Three proposed lower bounds for masses 5, 1 and 1 and charges −1, −1 and 12

In the 3D continuum (ħ = 1), three particles with masses 5, 1 and 1 and charges −1, −1 and 12 have
H = p₁²/10 + p₂²/2 + p₃²/2 + 1/r₁₂ − 12/r₁₃ − 12/r₂₃.
E is the bottom of the spectrum at zero total momentum, with no exchange symmetry imposed.
Test these claims.
(a) With reduced masses 5/6 and 1/2, the cross term p₁·p₂ vanishes for s orbitals and the repulsion is positive, so E ≥ −60 − 36.
(b) With reduced masses the bare state is exp(−10r₁₃ − 6r₂₃), where ⟨r₁₂⟩ ≤ 0.2990. Bazley's projection gives E ≥ −96 + min(1/0.2990, 27).
(c) p₃² = (p₁ + p₂)² ≤ 2p₁² + 2p₂² decouples the particles, with masses 5/11 and 1/3. Dropping the repulsion, E ≥ −(5/11)·12²/2 − (1/3)·12²/2.

Final and intermediate bounds are rounded outwards (lower ones down, upper ones up), with their coefficients rounded in the safe direction and the masses around a fixed centre up. The gap comes from the printed bounds.

1. A trial state. Any state's mean energy bounds E from above. Put r₁₂ = x + y, r₁₃ = x + z, r₂₃ = y + z, with volume r₁₂r₁₃r₂₃ dx dy dz. For the weight exp(−αx − βy − γz), let Π = αβγ. In units of 1/Π³, the overlap (the integral of 1) is 2(α + β + γ)(αβ + αγ + βγ) − 4Π, and the integral of 1/r₁₂ is 2α²β² + (α + β + γ)Π. By parts, ψ = e^(−F) has ⟨p²⟩ = ⟨∇²F⟩/2. Take ψ = exp(−3r₁₂/2 − 9r₁₃/2 − 2r₂₃).
ψ² has (α, β, γ) = (12, 7, 13), Π = 1092 and overlap 2·32·331 − 4·1092 = 16816. 1/r₁₂ gives 2·84² + 34944 = 49056, 1/r₁₃ gives 2·156² + 34944 = 83616 and 1/r₂₃ gives 2·91² + 34944 = 51506.
Then p₁² gives (3/2)·49056 + (9/2)·83616 = 449856, p₂² gives (3/2)·49056 + 2·51506 = 176596 and p₃² gives (9/2)·83616 + 2·51506 = 479284. The kinetic energy is 0.1·449856 + (1/2)·176596 + (1/2)·479284 = 372925.6 and the net attraction is −49056 + 12·83616 + 12·51506 = 1572408.
Multiplying the exponents by λ gives ⟨H⟩ ≤ 22.1769λ² − 93.5066λ. At λ ≈ 2.108, E ≤ −93.5066²/(4·22.1769) ≤ −98.565.

2. A bound that holds. Since p₃² = (p₁ + p₂)² = 0.27p₁² − 27p₂²/73 + (100/73)(0.73p₁ + p₂)², the kinetic energy is at least that of masses 2.13 and 1.59 around a fixed centre. Without 1/r₁₂ the ground state is exp(−25.56r₁₃ − 19.08r₂₃), at −153.36 − 114.48 = −267.84, and the next level is 85.86 higher. The bare ground state has ⟨r₁₂⟩ = 3/51.12 + 3/38.16 − (3·25.56² + 7·25.56·19.08 + 3·19.08²)/(2·44.64³) ≤ 0.1010, so by Cauchy–Schwarz 1/r₁₂ is at least 1/0.1010 times its projector. That lifts this one state and leaves the next level where it is.
E ≥ −267.84 + min(1/0.1010, 85.86) ≥ −257.940.

3. The claims.
(a) comes to −96, and is false: the trial state lies at least 2.565 below it. The term p₁·p₂ takes both signs, and a correlated state can make it negative.
(b) comes to −92.656 (rounded down), and is false: the trial state lies at least 5.909 below it. That state isn't an eigenfunction without repulsion. The term p₁·p₂ takes both signs, and a correlated state can make it negative.
(c) comes to −56.728 (rounded down), and is false: the trial state lies at least 41.837 below it. That raises the kinetic energy, where a lower bound has to lower it.

Result: −257.940 ≤ E ≤ −98.565. The gap is 162% of the trial state's total binding, 98.565.